Zero-range trimers of two identical ²³Na bosons and one ⁸⁷Rb atom

Two identical ²³Na bosons and one ⁸⁷Rb atom are at rest in the continuum, with orbital angular momentum L = 0. Units are such that ħ²/2m = 1 and 23/87. The ²³Na–⁸⁷Rb and ²³Na–²³Na pairs have zero-range s-wave forces, which act only while the third particle's wave number q is below Λ = 1. The scattering length is a₁ = −30, −100, −1000, ∞, 1000, 300 or 20 for the first, with a₂ = ∞. Enclose the trimers' energies E = −B.

Bounds and ranges are rounded outwards (lower ends down, upper ends up), with λ and each entry of Schur's maximum rounded up. Percentage excesses and successive ratios come from the printed bounds.

Counting levels. Below the dimer threshold, the number of levels under −B equals the number of eigenvalues above 1 of the Skorniakov–Ter-Martirosian kernel K(q, q′) on 0 < q < Λ (Birman–Schwinger). With k = ħ²/2m, a pair ij and its spectator l have kinetic energy κp² + νq², where κ = kᵢ + kⱼ and ν = kₗ + kᵢkⱼ/κ, and d(q) is the pair's inverse scattering amplitude. Passing a particle k from a pair κ to a pair κ′ contributes w/(π sin φ) times the Legendre function Q₀(z) = artanh(1/z), where sin φ = k/√(κκ′) and w counts the exchanges:
²³Na–⁸⁷Rb has κ = 110/87 and ν = 133/110, so d₁(q) = √(0.9563q² + (87/110)B) − 1/a₁;
²³Na–²³Na has κ = 2 and ν = 133/174, so d₂(q) = √(0.3822q² + (1/2)B) − 1/a₂;
w = 1 and sin φ ≈ 0.2091 give K₁₁ ≈ 1.522 Q₀[((110/87)q² + (110/87)q′² + B)/((46/87)qq′)]/√(d₁(q) d₁(q′));
w = √2 and sin φ ≈ 0.6289 give K₁₂ ≈ 0.7158 Q₀[(2q² + (110/87)q′² + B)/(2qq′)]/√(d₁(q) d₂(q′)).
K is symmetric, and its other blocks vanish. These decimals are rounded, and everything is calculated from the unrounded κ, ν and sin φ.

Scale invariance. At B = 1/a = 0 and without the cut-off, each block multiplies q^(is − 1/2) by 2w sinh(φs)/[s sin 2φ cosh(πs/2)], with q measured in units of √κ. At s = 0 these form the matrix [1.0302, 1.9670; 1.9670, 0], whose top eigenvalue is at most λ = 2.549. It falls to 1 at s₀ ∈ [1.05611, 1.05612], so when every a is infinite there is an Efimov tower, with energy ratios tending to exp(2π/s₀) ≈ 383.5. Since Q₀ is positive and falls as B grows, Schur's test rules out levels below −B if d(q) ≥ λq√(ν/κ) for all q < Λ. Take a₁ = 20, where the threshold is at B ≈ 0.003161. The worst q is Λ, so B ≤ max of κ(λΛ√(ν/κ) + 1/a)² − νΛ², that is of 6.97 and 4.21.

Sharper tests. A trace of K² or K⁴ below 1 also excludes levels. For two-sided bounds, K is interpolated at n Gauss points on each of about 5 panels (more at shallower depths). Analyticity bounds the error in the Hilbert–Schmidt norm by a δ ∝ 3⁻ⁿ, and no eigenvalue moves by more. For the lowest level:
test | B ≥ | B ≤ | its excess over the best lower bound | time
Schur's test | – | 6.97 | 9575% | <0.01 s
tr K² < 1 | – | 0.116 | 61% | 0.06 s
tr K⁴ < 1 | – | 0.0786 | 9.1% | 0.05 s
n = 7, δ ≈ 0.088 | 0.049 | 0.11 | 53% | 0.09 s
n = 10, δ ≈ 0.0033 | 0.0710 | 0.0731 | 1.5% | 0.08 s
n = 14, δ ≈ 4.0×10⁻⁵ | 0.072029 | 0.072055 | 0.018% | 0.1 s
n = 19, δ ≈ 1.7×10⁻⁷ | 0.07204183 | 0.07204207 | 0.00033% | 0.1 s
At that level K's largest eigenvalues in size are about 1.000, −0.579, 0.175, −0.107 and 0.032; all but the 1 are slack in the traces. The leading eigenvector is 63% ²³Na–⁸⁷Rb and 37% ²³Na–²³Na. As the depth below threshold shrinks, the three highest eigenvalues rise (uncertified; the trace runs over all, unrounded):
depth | first | second | third | tr K²
7 | 0.0324 | 9.5×10⁻⁵ | 4.0×10⁻⁷ | 0.001420
0.7 | 0.3342 | 0.0159 | 0.00094 | 0.1499
0.07 | 0.9953 | 0.1729 | 0.0311 | 1.365
0.007 | 1.603 | 0.4957 | 0.1417 | 3.734
0.0007 | 2.064 | 0.8002 | 0.2674 | 6.335
7×10⁻⁶ | 2.467 | 1.013 | 0.3495 | 8.817
7×10⁻⁸ | 2.526 | 1.038 | 0.3585 | 9.186

The spectrum, with n = 19 (14 for the last column) and up to five levels. Depths are measured from the threshold.
a₁ | threshold B | depths of the levels | any other is shallower than
−30 | 0 | [0.04500, 0.04501] | 1×10⁻⁹
−100 | 0 | [0.05182, 0.05183]; [2.342×10⁻⁵, 2.343×10⁻⁵] | 1×10⁻⁹
−1000 | 0 | [0.05460, 0.05461]; [0.0001229, 0.0001230] | 1×10⁻⁹
∞ | 0 | [0.054923, 0.054925]; [0.00013921, 0.00013922]; [3.6297×10⁻⁷, 3.6300×10⁻⁷] | 1×10⁻⁹
1000 | 1.264×10⁻⁶ | [0.05523, 0.05524]; [0.0001553, 0.0001554]; [6.479×10⁻⁷, 6.480×10⁻⁷] | 1×10⁻⁹
300 | 1.405×10⁻⁵ | [0.05596, 0.05597]; [0.0001878, 0.0001879] | 1×10⁻⁹
20 | 0.003161 | [0.06888, 0.06889]; [1.507×10⁻⁵, 1.508×10⁻⁵] | 3×10⁻⁷
At a = ∞ successive ratios lie in [394.5, 394.6] and [383.4, 383.6], against the limit of about 383.5.